Magnetization steps of spins 1 on a pair of 6-rings joined by one bond

All 12 sites have spin s = 1. H = Σ J Sᵢ·Sⱼ over 13 bonds:
J = 1 on 1–2, 1–6, 1–7, 2–3, 3–4, 4–5, 5–6, 7–8, 7–12, 8–9, 9–10, 10–11, 11–12
Bound the lowest energy E(S) of each total spin. With M the total Sᶻ, which M are provably the ground state's in H − hM?

Bounds on E(S) are rounded outwards (lower ones down, upper ones up), and the largest ε is rounded up. Gaps, steps and percentages come from the printed numbers.

The polarized state has E(12) = 13×1 = 13. A magnon Σ uᵢS⁻ᵢ lowers this by ε if εuᵢ = Σⱼ J sⱼ(uᵢ − uⱼ). Here Σⱼ J sⱼ is 3 on {1,7} and 2 on {2…6,8…12}, which leads to ε(ε − 1)³(ε − 3)³(ε − 4)(ε⁴ − 10ε³ + 31ε² − 30ε + 4) = 0. The largest ε is the top root of ε⁴ − 10ε³ + 31ε² − 30ε + 4, just under 4.8423. With each spin split into 2s spins 1/2, magnons are bosons whose hard cores and SᶻSᶻ repulsion (J > 0) only raise the energy, so E(12 − k) ≥ 13 − 4.8423k, and ε is the saturation field.

For S = 4, split H − 2M into solvable pieces, whose minima add up to a lower bound. S(A) sums the spins on the sites A, and a ⊗ b → c gives the sizes of two spins and of their sum. M′ is a piece's own M:
  0.5 S₁·S₂ − 0.5M′ is least at 1 ⊗ 1 → 0: 0.5×(−2) − 0.5×0 = −1; likewise S₁·S₆, S₇·S₈ and S₇·S₁₂
  0.5 S₁·S₇ − 0.5M′ is least at 1 ⊗ 1 → 0: 0.5×(−2) − 0.5×0 = −1
  S₂·S₃ − M′ is least at 1 ⊗ 1 → 0: −2 − 1×0 = −2; likewise S₅·S₆, S₈·S₉ and S₁₁·S₁₂
  S₃·S₄ − M′ is least at 1 ⊗ 1 → 0: −2 − 1×0 = −2; likewise S₄·S₅, S₉·S₁₀ and S₁₀·S₁₁
  0.25 S₁·S(2,6) − 0.5M′ is least at 1 ⊗ 2 → 1: 0.25×(−3) − 0.5×1 = −1.25; likewise S₇·S(8,12)
  0.25 S₁·S(2,6,7) is least at 1 ⊗ 3 → 2: 0.25×(−4) = −1; likewise S₇·S(1,8,12)
Bonds in several pieces get their full J: 0.5 + 2×0.25 = 1 on 1–2, 1–7 (and bonds equivalent by symmetry). The pieces' fields total 4×0.5 = 2 on 1, 7; 1 + 2×0.5 = 2 on 2, 6, 8, 12; 2×1 = 2 on 3, 4, 5, 9, 10, 11. The sum is −4×1 − 1 − 4×2 − 4×2 − 2×1.25 − 2×1 = −25.5, so at M = S, E(S) ≥ −25.5 + 2S.

A moment bound minimizes ⟨H⟩ requiring only ⟨O†O⟩ ≥ 0 for spin polynomials O of a given degree (at degree 3, scalars and vectors on connected sites), and that S² acts as S(S+1) in the moments used. From degree 2 it also uses two facts about a sector's lowest state: ⟨[H, Sᵢ·Sⱼ×Sₖ]⟩ = 0, and ⟨[O, [H, O]]⟩ ≥ 0 for O = Σ c Sᵢ·Sⱼ. At S = 4 the sizes are 19 (<0.1 s), 441 (0.5 s) and 845 (1 s) moments. Certified bounds on E(S), with the pieces retuned for each S:
S | multiplets | magnons ≥ | pieces ≥ | degree 1 ≥ | degree 2 ≥ | degree 3 ≥ | trial ≤
11 | 11 | 8.157 | 8.000 | −2.847 | 8.020 | 8.156 | 8.158
10 | 66 | 3.315 | 3.000 | −6.761 | 3.670 | 3.973 | 4.032
9 | 274 | −1.527 | −1.000 | −10.303 | −0.238 | 0.122 | 0.242
8 | 869 | −6.370 | −5.000 | −13.478 | −3.748 | −3.405 | −3.262
7 | 2211 | −11.212 | −9.000 | −16.290 | −6.871 | −6.559 | −6.384
6 | 4642 | −16.054 | −13.000 | −18.742 | −9.612 | −9.332 | −9.130
5 | 8162 | −20.897 | −15.500 | −20.836 | −11.973 | −11.731 | −11.529
4 | 12,078 | −25.739 | −17.500 | −22.573 | −13.957 | −13.752 | −13.555
3 | 14,938 | −30.581 | −19.000 | −23.956 | −15.562 | −15.391 | −15.204
2 | 15,026 | −35.423 | −19.000 | −24.986 | −16.775 | −16.634 | −16.469
1 | 11,298 | −40.266 | −19.000 | −25.665 | −17.563 | −17.456 | −17.344
0 | 4213 | −45.108 | −19.000 | −26.001 | −17.899 | −17.817 | −17.791

Relative to the spectrum's width, about 13 + 17.791 = 30.791, the worst gaps to the trial energies are 89% for magnons (at S = 0), 13% for pieces (at S = 5), 36% for degree 1 (at S = 11), 1.6% for degree 2 (at S = 7) and 0.66% for degree 3 (at S = 5).

M = S is lowest wherever its trial energy − hS is below the lower bound − hS′ of every other spin S′. That proves these steps below saturation:
  M = 0 between h = 0 and −17.456 + 17.791 = 0.335
  M = 1 between h = −17.344 + 17.817 = 0.473 and −16.634 + 17.344 = 0.71
  M = 2 between h = −16.469 + 17.456 = 0.987 and −15.391 + 16.469 = 1.078
  M = 3 between h = −15.204 + 16.634 = 1.43 and −13.752 + 15.204 = 1.452
  M = 7 between h = −6.384 + 9.332 = 2.948 and −3.405 + 6.384 = 2.979
  M = 8 between h = −3.262 + 6.559 = 3.297 and 0.122 + 3.262 = 3.384
  M = 9 between h = 0.242 + 3.405 = 3.647 and 3.973 − 0.242 = 3.731
  M = 10 between h = 4.032 − 0.122 = 3.91 and 8.157 − 4.032 = 4.125
  M = 11 between h = 8.158 − 3.973 = 4.185 and 13 − 8.158 = 4.842
The widest of these, at 11/12 of the full M, spans 14% of the saturation field. The table leaves M = 4, 5 and 6 undecided. The graph is bipartite, so Lieb–Mattis gives S = 0 at h = 0 without any numerics.